Casimir bounds for Cr₉ as a sawtooth chain of 4 triangles

All 9 sites are Cr³⁺ (s = 3/2). H = Σ J Sᵢ·Sⱼ over 12 bonds (model values, cm⁻¹):
J = 8 on 1–2, 2–3, 3–4, 4–5, 5–6, 6–7, 7–8, 8–9
J = 6 on 1–3, 3–5, 5–7, 7–9
Bound E₀, the lowest of its 262,144 energies, by splitting H into solvable pieces.

Bounds are rounded outwards (lower ones down, upper ones up). Gaps, the slack and its shares come from the printed numbers.

If H is a sum of pieces, E₀ is at least the sum of their lowest eigenvalues. S(A) sums the spins on the sites A, so S(A)² = Σ s(s+1) + 2Σ Sᵢ·Sⱼ. Two such spins of sizes a and b, coupled to c (written a ⊗ b → c), have S(A)·S(B) = [c(c+1) − a(a+1) − b(b+1)]/2. Images are under (1 9)(2 8)(3 7)(4 6).

Minimizing each bond, E₀ ≥ −8×8×(3/2)×(3/2 + 1) − 4×6×(3/2)×(3/2 + 1) = −330. That would need S₃·S(1,2,4,5) = −4×3.75 = −15, below its minimum −10.5.

A star is a site with some of its neighbours. A linear program shares the couplings among stars:
  3 S₃·S(1,2,4,5) ≥ −3×(3/2)×(6 + 1) = −31.5; likewise S₇·S(5,6,8,9)
  3 S₅·S(3,4,6,7) ≥ −3×(3/2)×(6 + 1) = −31.5
  3 S₁·S(2,3) ≥ −3×(3/2)×(3 + 1) = −18; likewise S₉·S(7,8)
  5 S₂·S(1,3) ≥ −5×(3/2)×(3 + 1) = −30; likewise S₈·S(7,9)
  5 S₄·S(3,5) ≥ −5×(3/2)×(3 + 1) = −30; likewise S₆·S(5,7)
Pairs in several pieces get their full J: 5 + 3 = 8 on 1–2, 2–3, 3–4, 4–5; 2×3 = 6 on 1–3, 3–5 (and pairs equivalent by symmetry). So E₀ ≥ −2×31.5 − 31.5 − 2×18 − 2×30 − 2×30 = −250.5. No weights do better: ⟨Sᵢ·Sⱼ⟩ = −3.75 on 1–2, 8–9; −2.25 on 1–3, 2–3, 7–8, 7–9; −3.375 on 3–4, 6–7; −2.625 on 3–5, 4–5, 5–6, 5–7 obeys all such inequalities at this energy. But it makes S(3,4,5)² = 11.25 + 2×(−3.375 − 2×2.625) = −6, below its minimum 0.75.

Adding triangles:
  3 S(1,2,3)² ≥ 3×(1/2)×(3/2) = 2.25; likewise S(7,8,9)²
  2 S₂·S(1,3) ≥ −2×(3/2)×(3 + 1) = −12; likewise S₈·S(7,9)
  3 S(3,4,5)² ≥ 3×(1/2)×(3/2) = 2.25; likewise S(5,6,7)²
  2 S₄·S(3,5) ≥ −2×(3/2)×(3 + 1) = −12; likewise S₆·S(5,7)
Pairs in several pieces get their full J: 6 + 2 = 8 on 1–2, 2–3, 3–4, 4–5 (and pairs equivalent by symmetry). Subtract the squares' s(s+1) terms, 36×3.75 = 135. So E₀ ≥ 2×2.25 − 2×12 + 2×2.25 − 2×12 − 135 = −174.

S(A)², S(B)² and S(A)·S(B) commute, so mixed pieces are solvable too, bonded or not:
  −(3/4) S(1,2,3)·S(5,6,7) + (5/4) S(1,2,3)² + (1/8) S(5,6,7)² is least at 1/2 ⊗ 3/2 → 2: −(3/4)×(3/4) + (5/4)×(3/4) + (1/8)×(15/4) = 27/32 [2 images]
  (3/2) S₃·S(1,2,4,5) + (3/8) S(1,2,4,5)² is least at 3/2 ⊗ 3 → 3/2: (3/2)×(−6) + (3/8)×12 = −9/2 [2 images]
  −(3/4) S₄·S(1,2,6,7) + (3/8) S(1,2,6,7)² is least at 3/2 ⊗ 1 → 5/2: −(3/4)×(3/2) + (3/8)×2 = −3/8 [2 images]
  3 S₅·S(3,4,6,7) + (3/4) S(3,4,6,7)² is least at 3/2 ⊗ 3 → 3/2: 3×(−6) + (3/4)×12 = −9
  4 S₂·S(1,3) + S(1,3)² is least at 3/2 ⊗ 3 → 3/2: 4×(−6) + 12 = −12 [2 images]
  4 S₄·S(3,5) + S(3,5)² is least at 3/2 ⊗ 3 → 3/2: 4×(−6) + 12 = −12 [2 images]
Pairs in several pieces get their full J: 4 + 5/2 + 2×3/4 = 8 on 1–2; 5/2 + 2 + 3/2 = 6 on 1–3; 3/4 − 3/4 = 0 on 1–4, 1–5, 1–6, 1–7, 2–4, 2–5, 2–6, 2–7; 4 + 5/2 + 3/2 = 8 on 2–3; 4 + 2×3/2 + 3/4 + 1/4 = 8 on 3–4; 3 + 2 + 3/2 + 1/4 − 3/4 = 6 on 3–5; 3/2 − 2×3/4 = 0 on 3–6, 3–7, 4–6; 4 + 3 + 3/4 + 1/4 = 8 on 4–5 (and pairs equivalent by symmetry). Subtract the squares' s(s+1) terms, (101/4)×(15/4) = 1515/16. So E₀ ≥ 2×27/32 − 2×9/2 − 2×3/8 − 9 − 2×12 − 2×12 − 1515/16 = −639/4.

Any state's mean energy bounds E₀ from above. A collinear state with 2, 4, 6, 8 down frustrates 1–3, 3–5, 5–7, 7–9 and gives −8×18 + 4×13.5 = −90. In a coupled state Sᵢ acts as gᵢS(A) (projection theorem), with g = 1 at first. Joining A to B adds the energy K times the product S(A)·S(B), where K = Σ J gᵢgⱼ over the bonds between them:
  S₁ with S₂, 3/2 ⊗ 3/2 → 1: product (2 − 3.75 − 3.75)/2 = −2.75, K = 8, energy −22; g scales by 1/2 and 1/2.
  S(1,2) with S₃, 1 ⊗ 3/2 → 1/2: product (0.75 − 2 − 3.75)/2 = −2.5, K = 6×(1/2) + 8×(1/2) = 7, energy −17.5; g scales by (2 − 2.5)/0.75 = −2/3 and 5/3.
  S(1,2,3) with S₄, 1/2 ⊗ 3/2 → 1: product (2 − 0.75 − 3.75)/2 = −1.25, K = 8×(5/3) = 40/3, energy −50/3; g scales by (0.75 − 1.25)/2 = −1/4 and 5/4.
  S₈ with S₉, 3/2 ⊗ 3/2 → 1: product (2 − 3.75 − 3.75)/2 = −2.75, K = 8, energy −22; g scales by 1/2 and 1/2.
  S(1,2,3,4) with S₅, 1 ⊗ 3/2 → 1/2: product (0.75 − 2 − 3.75)/2 = −2.5, K = 6×(−5/12) + 8×(5/4) = 7.5, energy −18.75; g scales by (2 − 2.5)/0.75 = −2/3 and 5/3.
  S(1…5) with S₆, 1/2 ⊗ 3/2 → 1: product (2 − 0.75 − 3.75)/2 = −1.25, K = 8×(5/3) = 40/3, energy −50/3; g scales by (0.75 − 1.25)/2 = −1/4 and 5/4.
  S(1…6) with S(8,9), 1 ⊗ 1 → 2: product (6 − 2 − 2)/2 = 1, K = 0, energy 0; g scales by 1/2 and 1/2.
  S(1…6,8,9) with S₇, 2 ⊗ 3/2 → 1/2: product (0.75 − 6 − 3.75)/2 = −4.5, K = 6×(−5/24) + 8×(5/8) + 8×(1/4) + 6×(1/4) = 7.25, energy −32.625.
So E₀ ≤ −2×22 − 17.5 − 2×50/3 − 18.75 − 32.625 = −3509/24, with S = 1/2.

method | certified E₀ | relative gap to −149.34
12 bonds | ≥ −330.00 | 121%
+ 39 stars | ≥ −250.50 | 68%
+ 4 triangles | ≥ −174.00 | 17%
11 pieces as above | ≥ −159.75 | 7.0%
best mixed pieces found (0.8 s) | ≥ −159.33 | 6.7%
SDP, ⟨O†O⟩ ≥ 0 for O linear in the spins (20 moments, <0.1 s) | ≥ −170.01 | 14%
SDP, O quadratic (366 moments, 0.3 s) | ≥ −152.83 | 2.3%
collinear | ≤ −90.00 | 40%
coupled | ≤ −146.20 | 2.1%
matrix-product state (69 multiplets kept, S = 1/2, 0.8 s) | ≤ −149.34 | 0

Uncertified ⟨Sᵢ·Sⱼ⟩, averaged over images, in the matrix-product state (coupled state in brackets): −2.73 (−2.75) on 1–2, −0.87 (−1.19) on 1–3, −1.51 (−1.19) on 2–3, −2.32 (−2.45) on 3–4, 0.63 (0.99) on 3–5, −2.59 (−2.60) on 4–5. The last split's slack, −149.34 + 159.75 = 10.41, divides among its pieces by how far their means in that state (from unrounded correlations) exceed their minima:
piece | mean | minimum | share with images
3 S₅·S(3,4,6,7) + 0.75 S(3,4,6,7)² | −6.28 | −9 | 26%
4 S₄·S(3,5) + S(3,5)² | −10.88 | −12 | 22%
4 S₂·S(1,3) + S(1,3)² | −11.21 | −12 | 15%
−0.75 S₄·S(1,2,6,7) + 0.375 S(1,2,6,7)² | 0.39 | −0.375 | 15%
1.5 S₃·S(1,2,4,5) + 0.375 S(1,2,4,5)² | −3.90 | −4.5 | 12%
−0.75 S(1,2,3)·S(5,6,7) + 1.25 S(1,2,3)² + 0.125 S(5,6,7)² | 1.42 | 27/32 | 11%
Rounding makes the shares total 101%.